Covering a molecule with small reduced density matrices: 5 electrons in 6 orbitals of the carbon dioxide anion with its O1–C and C–O3 bonds stretched to 1.70 Å

The carbon dioxide anion (CO₂⁻, SMILES O=[C][O-], with its heavy atoms numbered from the left), with its O1–C and C–O3 bonds stretched from 1.25 to 1.70 Å. We keep 5 electrons in 6 delocalized ROHF/6-31G* orbitals of the doublet, named by their main parts, and freeze the other 18. Filled in the mean field: 1 = σ(O1–C–O3), 2 = σ′(O1–C–O3). Half filled: 3 = σ*(O1–C–O3). Empty: 4 = p(C), 5 = σ*(O1–C) − σ*(C–O3), 6 = σ*(O1–C) + σ*(C–O3).

H = Σ h_pq E_pq + ½ Σ (pq|rs)(E_pq E_rs − δ_qr E_ps), where E_pq = a_p†a_q + b_p†b_q, and a and b annihilate up and down electrons. Our bounds are for this finite model, defined by these rounded integrals, with h_pq = h_qp, (pq|rs) = (qp|rs) = (rs|pq) and all others zero. All energies are in millihartree.
h11 = −2360, h22 = −2036, h33 = −1834, h44 = −1911, h55 = −1564, h66 = −1543, h13 = 98, h15 = 223, h26 = 277, h35 = 166
(11|11) = 522, (11|22) = 470, (11|33) = 466, (11|44) = 507, (11|55) = 455, (11|66) = 482, (22|22) = 481, (22|33) = 418, (22|44) = 434, (22|55) = 458, (22|66) = 481, (33|33) = 494, (33|44) = 461, (33|55) = 403, (33|66) = 447, (44|44) = 546, (44|55) = 430, (44|66) = 461, (55|55) = 500, (55|66) = 467, (66|66) = 508
(12|12) = 128, (13|13) = 82, (14|14) = 79, (15|15) = 80, (16|16) = 60, (23|23) = 47, (24|24) = 13, (25|25) = 93, (26|26) = 126, (34|34) = 29, (35|35) = 52, (36|36) = 59, (45|45) = 29, (46|46) = 19, (56|56) = 128
(11|13) = −19, (11|15) = −77, (11|26) = −94, (11|35) = −54, (22|13) = 18, (22|15) = −20, (22|26) = −26, (22|35) = −4, (33|13) = −66, (33|15) = −32, (33|26) = −72, (33|35) = −47, (44|13) = −41, (44|15) = −82, (44|26) = −100, (44|35) = −55, (55|13) = 49, (55|15) = −33, (55|26) = 8, (55|35) = −8, (66|13) = −4, (66|15) = −24, (66|26) = −41, (66|35) = −10
(12|16) = −22, (12|23) = 49, (12|25) = 63, (12|36) = 65, (12|56) = 105, (13|15) = −1, (13|26) = 55, (13|35) = 24, (14|34) = −28, (14|45) = −38, (15|26) = 74, (15|35) = 54, (16|23) = 26, (16|25) = 43, (16|36) = 4, (16|56) = 21, (23|25) = 51, (23|36) = 26, (23|56) = 67, (24|46) = −12, (25|36) = 59, (25|56) = 91, (26|35) = 65, (34|45) = 4, (36|56) = 65

We want to raise a lower bound on the energy E of the lowest doublet by treating small clusters of orbitals exactly. Which clusters should they be, and how much does it matter that they agree where they overlap? The variational 2-RDM (two-electron reduced density matrix) lower bound, or bootstrap, is a semidefinite program. Its unknowns are the one- and two-body moments (expectation values), and it minimizes ⟨H⟩ under conditions that the true state meets. The moments that it finds, the minimizer, need not be those of any state. They can be taken real, and averaged over spin rotations and the changes of orbitals' signs that leave H unchanged. For an open shell, averaging over rotations makes the program smaller but the bound weaker. We start with the sum rules ⟨N⟩ = 5, ⟨E_pq N⟩ = 5⟨E_pq⟩ and ⟨S²⟩ = ¾, and with ⟨O†O⟩ ≥ 0 for every O that removes two electrons (the P condition), adds two (Q) or moves one (G). At each step we try several further conditions, and keep the cheapest that gains at least two thirds as much as the best.

For orbital 1, say, α1 = a1†a1, β1 = b1†b1, α1′ = 1 − α1, n1 = E11, m1 = 2 − n1, q1 = n1 − 1, S1 is its spin, and z1, s1 and d1 project on zero, single and double occupation. A configuration lists the number of electrons in each orbital. The upper bound comes from a truncated configuration-interaction (CI) trial state, here CISD (up to two electrons moved from 221000), at −6428.998. Its main configurations, with their weights rounded down, are 221000 93.7%, 111011 1.0%, 210011 0.95%, 201002 0.80%, 201020 0.79%, 202010 0.54%. We build several such states with the help of full CI, which is affordable here, and pick one with a small error. Full CI also guides the search, by showing how much is left to gain. Numbers are computed in floating point unless they are called proved. Proved bounds are rounded outwards. Unproved energies and gains can be off by 1 in their last digit, as we round them so that they add up. Working uses the printed numbers, an expectation value given without working uses the unrounded moments, and a 0 may be a small number rounded.

Step 1. P, Q and G give −6453.339, which leaves a gap of 24.341. We show a few of the moments, rounded, in units of 10⁻³. We mostly pick ones that differ a lot from the trial state's, or that a test below depends on.
moment | meaning | trial state | minimizer
n4 | electrons in p(C) | 12 | 44
q3 | excess electrons in σ*(O1–C–O3) | −7 | −43
z1 | σ(O1–C–O3) empty | 8 | 28
S1·S6 | spin correlation of σ(O1–C–O3) and orbital 6 | 3 | 6
E41² | a pair from σ(O1–C–O3) to p(C) | −125 | −230
E31E62 | electrons from σ(O1–C–O3) to σ*(O1–C–O3) and from σ′(O1–C–O3) to orbital 6 | −61 | −138
E51E53 | electrons from σ(O1–C–O3) to orbital 5 and from σ*(O1–C–O3) to orbital 5 | −55 | −112
Against the trial state, the minimizer changes the terms of H that move no electrons by +27.31. Among the others, it saves most on moving two electrons from σ(O1–C–O3) and σ′(O1–C–O3) to σ*(O1–C–O3) and orbital 6 (−10.09), then a pair from σ(O1–C–O3) to p(C) (−8.26), then two electrons from σ′(O1–C–O3) and σ*(O1–C–O3) to orbitals 5 and 6 (−6.27).

Erdahl's T1 condition is ⟨O†O + OO†⟩ ≥ 0 for any sum O of products of three annihilators. The three-body terms cancel. T2 is like T1, but for products of a creator followed by two annihilators. The negative eigenvalues of the whole T1 matrix, over spin orbitals, add up to −437 in those units, with most weight on products of the orbitals 145 (11%), 256 (11%), 146 (9%) and 236 (8%). Those of T2 add up to −1867, led by 1†25 (4%), 1†15 (4%), 2†14 (4%) and 5†26 (4%).

To find the numbered tests, we scan thousands of simple inequalities at the minimizer, and pick a few that it breaks, favouring short ones with a large estimated gain.

(1) This tests the amplitude for moving two electrons from σ(O1–C–O3) and σ*(O1–C–O3) to orbital 5 with the T2 operators u = b1†a1a5, v = b3†a1a5 and w = b5†a1a3, writing (u,v) for ⟨u†v + vu†⟩.
(u,u) = ⟨α1β1′α5 + α1′β1α5′⟩ = ⟨α1′ − α1′β1′ − α1′α5 + β1′α5⟩ = 32 − 28 − 22 + 20 = 2
(v,v) = ⟨α1β3′α5 + α1′β3α5′⟩ = ⟨α5 + α1′β3 − α1′α5 − β3α5⟩ = 41 + 11 − 22 − 13 = 17
(w,w) = ⟨α1α3β5′ + α1′α3′β5⟩ = ⟨α3 − α1′α3 + α1′β5 − α3β5⟩ = 478 − 14 + 20 − 13 = 471
(u,v) = ⟨b3†b1α1′ − b3†b1α5⟩ = 3 − (−8) = 11
(u,w) = ⟨−a5†b5†b1a3⟩ = 56
(v,w) = ⟨−a5†b5†b3a3⟩ = −1
For O = 9u − 4v − w, (O,O) = 81(2) + 16(17) + 471 − 72(11) − 18(56) + 8(−1) = −903, which is impossible. The trial state gives 707.

(2) W = S1·S2 − 3 S1·S6 vanishes unless σ(O1–C–O3) has an unpaired electron. If only orbital 2 has one too, W ≥ −¾, and if only 6 has, W ≥ −¾. If both have, W is −½ in the quartet and ½ ± ½√13 in the doublets. So, rounding down, W ≥ −(11/8) s1.
⟨(11/8) s1 + S1·S2 − 3 S1·S6⟩ = (11/8)(6) + (−5) − 3(6) = −14.75, which is impossible. The trial state gives 11.5.

We can ask that a few orbitals have a positive reduced density matrix, with only the electron numbers and spins that the other orbitals can complete. Its higher moments are new unknowns, shared with any other condition on those orbitals.
A condition's cost is its number of Lagrange multipliers: one for an equation or inequality, and r(r + 1)/2 for each spin block with r rows, which makes 2034 for P, Q and G. Its least eigenvalue is that of its matrix at the current minimizer, in the moments' units, with a row for each distinct product of operators. Its gain is the rise in the bound when we add it and solve again. A density matrix has a row for each allowed state. Higher moments are chosen to make the least eigenvalue as large as possible, even where kept conditions share them.
We rank the small sets of orbitals by an estimate of their gain, and try the leading ones and a few others. Once we have kept two sets of four orbitals, we rank only sets of three, and try a set of four only if a test points to it or it was a runner-up in the last step.
condition | cost | least eigenvalue | gain
density matrix of {1,2,3} | 104 | −0.65 | 1.182
density matrix of {1,2,6} | 104 | −0.59 | 0.896
density matrix of {1,3,5} | 104 | −1.6 | 4.587
density matrix of {1,3,6} | 104 | −0.74 | 1.354
density matrix of {1,5,6} | 104 | −0.61 | 0.721
density matrix of {1,2,3,5} | 846 | −0.62 | 9.364
density matrix of {1,3,5,6} | 846 | −0.57 | 8.511
We keep the density matrix of {1,2,3,5}, and the gap falls to 14.977.

T2′ extends T2 by letting each of its two squares add its own single annihilators, on any of the same orbitals, to O. Braces limit O to some orbitals. Doublet or quartet limits O to that spin. An independent density matrix keeps its higher moments to itself, which matters only if it has two or more orbitals in common with another. Three-positivity is ⟨O†O⟩ ≥ 0 for every O with terms of degree one and three, with the three-body moments as new unknowns.
How much of that density matrix was needed? Each of these follows from it, and is tried in its place.
condition | cost | least eigenvalue | gain | part of its gain
T1 on {1,2,3,5} | 220 | −10 | 1.652 | 18%
quartet T2 on {1,2,3,5} | 300 | −12 | 4.386 | 47%
density matrices of {1,2,3}, {1,2,5}, {1,3,5} and {2,3,5} | 416 | −1.6 | 6.040 | 65%
independent density matrices of {1,2,3}, {1,2,5}, {1,3,5} and {2,3,5} | 416 | – | 5.320 | 57%
T2′ on {1,2,3,5} | 2928 | −26 | 7.247 | 77%
T1 on {1,2,3,5} plus T2′ on {1,2,3,5} | 3148 | – | 7.247 | 77%
three-positivity on {1,2,3,5} | 5732 | −19 | 8.343 | 89%

Step 2. The unit is now 10⁻⁴.
moment | meaning | trial state | minimizer
d4 | p(C) doubly occupied | 61 | 193
n4 | electrons in p(C) | 121 | 424
q3 | excess electrons in σ*(O1–C–O3) | −71 | −388
m1n4 | holes in σ(O1–C–O3) times electrons in p(C) | 205 | 696
E62² | a pair from σ′(O1–C–O3) to orbital 6 | −1736 | −2377

(3) The spin of σ′(O1–C–O3) can couple to p(C) only while that holds one electron, and S2·S4 is −¾ in a singlet and ¼ in a triplet. So S2·S4 ≤ ¼ s4.
⟨¼ s4 − S2·S4⟩ = ¼(38) − 38 = −28.5, which is impossible. The trial state gives 0.

(4) X = β4 + α5 + α6 − β1′ − β6 takes integer values, so X(X − 1) ≥ 0.
⟨½X(X − 1)⟩ = ⟨β1′ + β6 − β1′β4 − β1′α5 − β1′α6 + β1′β6 + β4α5 + β4α6 − β4β6 + α5α6 − α5β6 − α6β6⟩ = 289 + 290 − 172 − 144 − 135 + 92 + 14 + 87 − 91 + 79 − 164 − 181 = −36, which is impossible. The trial state gives 81.

condition | cost | least eigenvalue | gain if independent | gain
density matrix of {2,4} | 15 | −14 | – | 0.099
density matrix of {1,2,4} | 104 | −5.6 | 0.424 | 0.655
density matrix of {2,4,6} | 104 | −7.4 | – | 0.713
density matrix of {2,5,6} | 104 | −3.8 | 0.570 | 1.567
density matrix of {1,2,5,6} | 846 | −2.3 | 3.219 | 4.681
density matrix of {1,3,5,6} | 846 | −2.6 | 2.259 | 2.466
density matrix of {1,4,5,6} | 846 | −2.3 | 2.304 | 2.619
density matrix of {2,3,5,6} | 846 | −2.7 | 3.099 | 4.151
We keep the density matrix of {1,2,5,6}, and the gap falls to 10.296.

Step 3.
moment | meaning | trial state | minimizer
n4 | electrons in p(C) | 121 | 376
q3 | excess electrons in σ*(O1–C–O3) | −71 | −267
s3 | σ*(O1–C–O3) singly occupied | 9757 | 9560
E41² | a pair from σ(O1–C–O3) to p(C) | −1254 | −1816
E31E62 | electrons from σ(O1–C–O3) to σ*(O1–C–O3) and from σ′(O1–C–O3) to orbital 6 | −608 | −974

The negative eigenvalues of T1 add up to −816, led by 236 (10%), 145 (10%), 256 (9%) and 134 (8%). Those of T2 add up to −3225, led by 2†26 (5%), 6†26 (4%), 2†25 (4%) and 4†24 (3%).

condition | cost | least eigenvalue | gain if independent | gain
density matrix of {1,2,4} | 104 | −4.7 | 0.058 | 0.166
density matrix of {2,4,5} | 104 | −4.7 | 0.059 | 0.059
density matrix of {2,4,6} | 104 | −4.7 | 0.114 | 0.115
density matrix of {3,4,6} | 104 | 0.06 | – | 0.000
density matrix of {2,3,5,6} | 846 | −1.2 | 0.918 | 1.631
We keep the density matrix of {2,3,5,6}, and the gap falls to 8.665.

In one more step we solve with 5 conditions, but the one that we would keep narrows the gap by only 1%. We stop without it.

These three additions cost 2538. Leaving out each addition in turn would lose 5.850, 2.161 and 1.631. For comparison, P, Q and G would leave 14.629 with the density matrices of all triples at a cost of 2080, or 12.843 with all of T1 at a cost of 2695, or 3.712 with all of T2′ at a cost of 30201.

For the member of the multiplet with Sz = S, which S₊ annihilates, instead of the average over rotations, P, Q and G alone would cost 5772 and leave an energy gap of 11.922.

For the conditions that we kept, the Lagrange multipliers write H as a constant plus terms with nonnegative expectation values (a sum-of-squares certificate, too long to print). Rounding them and the trial state, checking in exact arithmetic and rounding the result outwards proves −6437.664 ≤ E ≤ −6428.998.
Evaluating the certificate in the trial state shows where the remaining gap is, rounded so as to add up: 1.283 in P, 1.663 in Q, 3.580 in G, 1.297 in the density matrix of {1,2,3,5}, 0.408 in the density matrix of {1,2,5,6} and 0.434 in the density matrix of {2,3,5,6}. Full CI gives −6431.981, so 2.983 of the gap is the trial state's own error.